The saturation field of the spin-(5/2, 3/2) Heisenberg chain with single-ion anisotropy

Each cell n ∈ ℤ has spins aₙ and bₙ of lengths 5/2 and 3/2 (ħ = 1), and

H = H₀ − h Sᶻ_total, with H₀ = Σₙ [aₙ·bₙ + bₙ·aₙ₊₁ + (aᶻₙ)² + (bᶻₙ)²].

Bracket h_sat, the least h at which the polarized state is a ground state.

Upper bounds are rounded up.

The polarized state has ⟨H₀⟩ = 2 × 15/4 + 25/4 + 9/4 = 16 per cell. A magnon (one spin lowered by a step) of momentum k costs an eigenvalue of h + T, where the Hermitian matrix T has

T_aa = −7, T_bb = −7, T_ab = 0.5√15 (1 + e^(−ik)).

With u = cos k, det(h + T) = h² − 14h − 7.5u + 41.5. This is h² − 14h + 34 at k = 0 and (h − 7)² at k = π. Over all k, the largest root in h occurs at k = 0. Below it a magnon lowers the energy, so h_sat ≥ h₁ = 7 + √15 ≈ 10.87298.

For each spin let ν = s − Sᶻ and β = S⁺/√(2s). Then, summing the quadratic form over sites, H = const + β†(h + T)β + V, with

V = Σₙ [ν(aₙ)ν(bₙ) + ν(bₙ)ν(aₙ₊₁) + (h − 2) ν(aₙ)(ν(aₙ) − 1)/5 + (h − 4) ν(bₙ)(ν(bₙ) − 1)/3].

Every part is nonnegative at h₁, so h_sat = h₁ exactly.

For comparison, H is the sum of the translates of

K = a₂·b₂ + b₁·a₂ + (aᶻ₂)² + (1/2) [(bᶻ₁)² + (bᶻ₂)²] − h[aᶻ₂ + (1/2) (bᶻ₁ + bᶻ₂)],

whose polarized state lies below all its states with 1, 2, 3 and 4 magnons beyond h ≈ 10.872983, 9.918, 8.961 and 8.010 respectively (no larger number needs more than the highest of these), so h_sat ≤ 10.87299.

With coupling g on (aᶻₙ)² + (bᶻₙ)²:

g | h₁ | reached at | best upper bound on b₁…b₃
−1 | 1 + √19 ≈ 5.3589 | k = 0 | 5.3761
0.25 | (19 + √249)/4 ≈ 8.6949 | k = 0 | 8.6950
0.5 | (11 + √61)/2 ≈ 9.4051 | k = 0 | 9.4052
1.5 | (17 + √61)/2 ≈ 12.4051 | k = 0 | 12.4052
2 | 14 | k = 0 | 14.0001
3 | 13 + √19 ≈ 17.3589 | k = 0 | 17.3589